Bose–Hubbard model on the tetragonal lattice at filling 1/4

Each site of the infinite tetragonal lattice (square layers directly above one another) holds any number of bosons, n = b†b. A site has 4 in-plane bonds and 2 interlayer bonds.
H = −Σ_in-plane K_ij − 0.1 Σ_interlayer K_ij + Σ u_i, with K_ij = b_i†b_j + h.c. and u = 6n(n − 1).
Bound e, the lowest energy per site at mean density ⟨n⟩ = 1/4.

Bounds and percentage ranges are rounded outwards (lower ends down, upper ends up). Gaps and other percentages come from the printed numbers.

Anderson's bound writes H as a sum of overlapping cluster Hamiltonians h, each at least its lowest level. A chemical potential handles the density: replacing u by v = u + 4.2n shifts e by 1.05. Each h conserves N = Σ n, so small N can be diagonalized (levels at or near the minimum are rounded down, to certified floors). For the tail of large N, h is bounded by a sum of one-site floors, since ±K_ij ≤ n_i + n_j.
An in-plane bond has h = −K₁₂ + (5/21)(v₁ + v₂). On |1, 1⟩, |2, 0⟩ (symmetrized) it is [2, −2; −2, 34/7]. For N = 0…2 the lowest levels are 0, −0.0001, 0.971. For whole n the floor is (10/7)n² − (10/7)n ≥ 0 on each end, so h ≥ 0 for all N.
An interlayer bond has 0.1 times the h of an in-plane bond.
So e ≥ −1.05 + 2 × (−0.0001) − 0.0001 ≥ −1.051.

For the star of bonds around a site, let h be 0.51u + 1.72n at the centre, plus the mean of 0.47u + 1.44n − 2K over its 4 in-plane neighbours, plus the mean of 0.02u + 0.07n − 0.1K over its 2 interlayer neighbours. For N = 0…4 the lowest levels are 0, −0.1746, −0.174, −0.146, −0.089, and none is below 0.038 from there to N = 11. For whole n the floor is 3.06n² − 3.44n ≥ 0.3n − 0.68 on the centre, 0.705n² − 0.845n ≥ 0.3n − 0.44 on each of 4 tips and 0.06n² − 0.075n ≥ 0.3n − 0.585 on each of 2 tips, so h ≥ 0.3N − 3.61, which is at least −0.01 from N = 12 on. The stars add up to H with u replaced by u + 3.23n, so e ≥ −0.8075 − 0.1746 ≥ −0.983.

Trial states bound e from above. The best Gutzwiller product of one-site states that was found has probabilities P(0), P(1), … ≈ 0.756, 0.239, 0.005, <0.001, … with |⟨b⟩| = 0.48. From its unrounded amplitudes, on-site energy 0.0677 and hopping −0.9555 give e ≤ −0.887. Products of clusters of 2 sites, holding 1/4 of the in-plane bonds, give −0.892. Those of 4 sites, holding 1/2 of the in-plane bonds, give −0.897.

In the table, a cluster's bonds first have equal weights within a class, each with its share of its ends. Then each u, n and bond gets its own weight. The chemical potential is optimized for every entry. Sectors up to the listed N are certified one by one, on symmetric states, which hold the lowest level by Perron–Frobenius. A double star is a bond and every bond that touches it. An asterisk means that the tail's floor is reached, so a higher N could do better. Gaps from the reweighted bounds to −0.897 are relative to T = 0.958, the size of the hopping energy in the cluster product.
clusters | sites | N ≤ | states in the largest sector | e ≥ (equal) | e ≥ (reweighted) | gap | seconds
bonds | 2, 2 | 24 | 13 | −1.051 | −1.051 | 16% | 0.1
4-rings | 4, 4 | 5 | 14 | −1.051 | −1.051 | 16% | 0.04
stars | 7 | 11 | 851 | −0.984 | −0.982 | 8.9% | 0.5
double stars | 12, 12 | 14 | 94748 | −1.015* | −0.955* | 6.1% | 64

For the double stars, leaving the weights of n, of u or of the bonds unoptimized gives −0.971, −1.003 or −0.971. With all weights free, also making equivalent sites agree on every P(n) up to n = 4 adds nothing visible. Thus −0.955 ≤ e ≤ −0.897, and the Gutzwiller bound is too high by 1.0% to 7.1% of T.

With the hopping scaled by s, using reweighted stars:
s | e ≥ | Gutzwiller e ≤ | its largest |⟨b⟩|
1/4 | −0.239 | −0.204 | 0.45
1/2 | −0.483 | −0.423 | 0.46
3/4 | −0.731 | −0.651 | 0.47
5/4 | −1.234 | −1.129 | 0.48
3/2 | −1.489 | −1.374 | 0.48
2 | −2.001 (limited by the tail) | −1.872 | 0.49
As e is concave in s, the true hopping energy at s = 1 is at least (−2.001 + 0.897)/1 = −1.104 and at most (−0.897 + 0.239)/0.75 < −0.877.